Ising dimerized zigzag chain, with J₁, J₂, J₃, J₄, J₅ and h

Each cell of an infinite dimerized zigzag chain has spins a and b, each ±1. A prime marks a spin of the previous cell, and a double prime one of the cell before that. The energy is the sum over cells of w = J₁ab + J₂ab′ + J₃(aa′ + bb′) + J₄ab″ + J₅(abb′ + aa′b′) − h(a + b). Bound the least energy per cell, E₀, over all sequences, for (J₁, J₂, J₃, J₄, J₅, h) = (−4, 1, 2, 2, 2, 8), (1, −6, 6, 6, 6, 13) and (−3, −1, 1, 2, 1, 2).

Write a cell (a, b) as U = ++, X = +−, Y = −+ or D = −−. A sequence is a walk v → v′ on 16 states, the last two cells, and w(x) is the cost of appending x. For any function u, u(v′) − u(v) telescopes, so E₀ ≥ min [w + u(v′) − u(v)] over all steps. Any cycle's mean cost is an upper bound, and the best u reaches the minimum mean cycle.

For (−4, 1, 2, 2, 2, 8), no step is cheaper than appending U to XX, so E₀ ≥ −4 − 1 − 2 − 4 − 16 = −27. Let fₖ(v) = min [w + fₖ₋₁(v′)], with f₀ = 0, be the least cost of k steps from v.

v | w(U) | w(X) | w(Y) | w(D) | f₁ | f₂ | f₃ | f₄
UU | −9 | 7 | −3 | 5 | −9 | −20 | −31 | −40
UX | −23 | 9 | 3 | 11 | −23 | −36 | −45 | −56
UY | −17 | −1 | 5 | 13 | −17 | −26 | −37 | −48
UD | −23 | 9 | 3 | 11 | −23 | −36 | −45 | −56
XU | −13 | 3 | 1 | 9 | −13 | −22 | −33 | −44
XX | −27 | 5 | 7 | 15 | −27 | −40 | −49 | −60
XY | −21 | −5 | 9 | 17 | −21 | −30 | −41 | −52
XD | −27 | 5 | 7 | 15 | −27 | −40 | −49 | −60
YU | −9 | 7 | −3 | 5 | −9 | −20 | −31 | −40
YX | −23 | 9 | 3 | 11 | −23 | −36 | −45 | −56
YY | −17 | −1 | 5 | 13 | −17 | −26 | −37 | −48
YD | −23 | 9 | 3 | 11 | −23 | −36 | −45 | −56
DU | −13 | 3 | 1 | 9 | −13 | −22 | −33 | −44
DX | −27 | 5 | 7 | 15 | −27 | −40 | −49 | −60
DY | −21 | −5 | 9 | 17 | −21 | −30 | −41 | −52
DD | −27 | 5 | 7 | 15 | −27 | −40 | −49 | −60

Cutting the walk into free pieces of k steps gives E₀ ≥ min fₖ/k = −27, −20, −49/3, −15. Karp's algorithm finds the cycle (UUD), which gives E₀ ≤ −31/3, leaving gaps of 66%, 38%, 24%, 18%. Gaps are relative to the full range of the energy per cell, from the minimum to the maximum mean cycle, 76/3. Take u = min [fₖ + (31/3)k] over k = 0 to 4. Then no excess Δ = w + u(v′) − u(v) + 31/3 is negative:

v | u | Δ(U) | Δ(X) | Δ(Y) | Δ(D)
UU | 0 | 4/3 | 2 | 2/3 | 0
UX | −46/3 | 0 | 46/3 | 18 | 52/3
UY | −20/3 | 0 | 2/3 | 46/3 | 44/3
UD | −46/3 | 0 | 46/3 | 18 | 52/3
XU | −8/3 | 0 | 2/3 | 22/3 | 20/3
XX | −58/3 | 0 | 46/3 | 26 | 76/3
XY | −32/3 | 0 | 2/3 | 70/3 | 68/3
XD | −58/3 | 0 | 46/3 | 26 | 76/3
YU | 0 | 4/3 | 2 | 2/3 | 0
YX | −46/3 | 0 | 46/3 | 18 | 52/3
YY | −20/3 | 0 | 2/3 | 46/3 | 44/3
YD | −46/3 | 0 | 46/3 | 18 | 52/3
DU | −8/3 | 0 | 2/3 | 22/3 | 20/3
DX | −58/3 | 0 | 46/3 | 26 | 76/3
DY | −32/3 | 0 | 2/3 | 70/3 | 68/3
DD | −58/3 | 0 | 46/3 | 26 | 76/3

Δ vanishes along UD → DU → UU → UD, which repeats (UUD), so E₀ = (3J₁ − J₂ − 2J₃ − J₄ + 2J₅ − 2h)/3 = −31/3. No other cycle ties. A cheapest fault, …(UUD) UUYUD (UUD)…, pays 2/3 on UU → UY. Now vary h ≥ 0 alone. As E₀ is concave, certificates at the crossings and limits (not shown) prove the whole table.

a ground state | E₀ | range
(UDD) | (2h − 23)/3 | 0 ≤ h ≤ 1
(UD) | −7 | 1 ≤ h ≤ 3
(UUD) | (−15 − 2h)/3 | 3 ≤ h ≤ 9
(U) | 7 − 2h | h ≥ 9

For (1, −6, 6, 6, 6, 13), no step is cheaper than appending U to XX, so E₀ ≥ 1 + 6 − 6 − 12 − 26 = −37.

v | w(U) | w(X) | w(Y) | w(D) | f₁ | f₂ | f₃ | f₄
UU | −1 | −1 | −13 | 15 | −13 | −38 | −63 | −88
UX | −25 | 23 | −13 | 15 | −25 | −50 | −75 | −100
UY | −25 | −25 | 11 | 39 | −25 | −50 | −75 | −100
UD | −25 | 23 | −13 | 15 | −25 | −50 | −75 | −100
XU | −13 | −13 | −1 | 27 | −13 | −38 | −63 | −88
XX | −37 | 11 | −1 | 27 | −37 | −50 | −75 | −100
XY | −37 | −37 | 23 | 51 | −37 | −62 | −87 | −112
XD | −37 | 11 | −1 | 27 | −37 | −50 | −75 | −100
YU | −1 | −1 | −13 | 15 | −13 | −38 | −63 | −88
YX | −25 | 23 | −13 | 15 | −25 | −50 | −75 | −100
YY | −25 | −25 | 11 | 39 | −25 | −50 | −75 | −100
YD | −25 | 23 | −13 | 15 | −25 | −50 | −75 | −100
DU | −13 | −13 | −1 | 27 | −13 | −38 | −63 | −88
DX | −37 | 11 | −1 | 27 | −37 | −50 | −75 | −100
DY | −37 | −37 | 23 | 51 | −37 | −62 | −87 | −112
DD | −37 | 11 | −1 | 27 | −37 | −50 | −75 | −100

So E₀ ≥ min fₖ/k = −37, −31, −29, −28. Karp's algorithm finds the cycle (XY), which gives E₀ ≤ −25, leaving gaps of 23%, 12%, 7.7%, 5.8%. Gaps are relative to the full range, 52. Take u = min [fₖ + 25k] over k = 0 to 4. Then no excess Δ = w + u(v′) − u(v) + 25 is negative:

v | u | Δ(U) | Δ(X) | Δ(Y) | Δ(D)
UU | 0 | 24 | 24 | 12 | 40
UX | 0 | 0 | 36 | 0 | 28
UY | 0 | 0 | 0 | 36 | 64
UD | 0 | 0 | 36 | 0 | 28
XU | 0 | 12 | 12 | 24 | 52
XX | −12 | 0 | 36 | 24 | 52
XY | −12 | 0 | 0 | 60 | 88
XD | −12 | 0 | 36 | 24 | 52
YU | 0 | 24 | 24 | 12 | 40
YX | 0 | 0 | 36 | 0 | 28
YY | 0 | 0 | 0 | 36 | 64
YD | 0 | 0 | 36 | 0 | 28
DU | 0 | 12 | 12 | 24 | 52
DX | −12 | 0 | 36 | 24 | 52
DY | −12 | 0 | 0 | 60 | 88
DD | −12 | 0 | 36 | 24 | 52

Δ vanishes along XY → YX → XY, which repeats (XY), so E₀ = J₂ − J₁ − 2J₃ − J₄ = −25. No other cycle ties. A cheapest fault, …(XY) UYXY (XY)…, pays 12 on YU → UY. Now vary J₃ alone.

a ground state | E₀ | range
(U) | 2J₃ − 13 | J₃ ≤ −3
(UX) | −19 | −3 ≤ J₃ ≤ 3
(XY) | −13 − 2J₃ | J₃ ≥ 3

For (−3, −1, 1, 2, 1, 2), no step is cheaper than appending U to XX, so E₀ ≥ −3 + 1 − 2 − 2 − 4 = −10.

v | w(U) | w(X) | w(Y) | w(D) | f₁ | f₂ | f₃ | f₄
UU | −2 | 4 | 0 | −2 | −2 | −8 | −14 | −20
UX | −6 | 8 | 0 | −2 | −6 | −12 | −18 | −20
UY | −6 | 0 | 4 | 2 | −6 | −8 | −14 | −20
UD | −6 | 8 | 0 | −2 | −6 | −12 | −18 | −20
XU | −6 | 0 | 4 | 2 | −6 | −8 | −14 | −20
XX | −10 | 4 | 4 | 2 | −10 | −16 | −18 | −24
XY | −10 | −4 | 8 | 6 | −10 | −12 | −18 | −24
XD | −10 | 4 | 4 | 2 | −10 | −16 | −18 | −24
YU | −2 | 4 | 0 | −2 | −2 | −8 | −14 | −20
YX | −6 | 8 | 0 | −2 | −6 | −12 | −18 | −20
YY | −6 | 0 | 4 | 2 | −6 | −8 | −14 | −20
YD | −6 | 8 | 0 | −2 | −6 | −12 | −18 | −20
DU | −6 | 0 | 4 | 2 | −6 | −8 | −14 | −20
DX | −10 | 4 | 4 | 2 | −10 | −16 | −18 | −24
DY | −10 | −4 | 8 | 6 | −10 | −12 | −18 | −24
DD | −10 | 4 | 4 | 2 | −10 | −16 | −18 | −24

So E₀ ≥ min fₖ/k = −10, −8, −6, −6. Karp's algorithm finds the cycle (UUDD), which gives E₀ ≤ −5, leaving gaps of 45%, 27%, 9.1%, 9.1%. Gaps are relative to the full range, 11. Take u = min [fₖ + 5k] over k = 0 to 4. Then no excess Δ = w + u(v′) − u(v) + 5 is negative:

v | u | Δ(U) | Δ(X) | Δ(Y) | Δ(D)
UU | 0 | 3 | 6 | 4 | 0
UX | −3 | 1 | 10 | 3 | 0
UY | −1 | 0 | 3 | 9 | 5
UD | −3 | 1 | 10 | 3 | 0
XU | −1 | 0 | 3 | 9 | 5
XX | −6 | 0 | 9 | 10 | 7
XY | −5 | 0 | 3 | 17 | 13
XD | −6 | 0 | 9 | 10 | 7
YU | 0 | 3 | 6 | 4 | 0
YX | −3 | 1 | 10 | 3 | 0
YY | −1 | 0 | 3 | 9 | 5
YD | −3 | 1 | 10 | 3 | 0
DU | −1 | 0 | 3 | 9 | 5
DX | −6 | 0 | 9 | 10 | 7
DY | −5 | 0 | 3 | 17 | 13
DD | −6 | 0 | 9 | 10 | 7

Δ vanishes along DD → DU → UU → UD → DD, which repeats (UUDD), so E₀ = J₁ − J₄ = −5. No other cycle ties. A cheapest fault, …(UUDD) UUDUUDD (UUDD)…, pays 1 on UD → DU. Now vary J₃ alone.

a ground state | E₀ | range
(U) | 2J₃ − 4 | J₃ ≤ −1/2
(UUDD) | −5 | −1/2 ≤ J₃ ≤ 3/2
(UUD) | (−12 − 2J₃)/3 | 3/2 ≤ J₃ ≤ 3
(UD) | −2J₃ | J₃ ≥ 3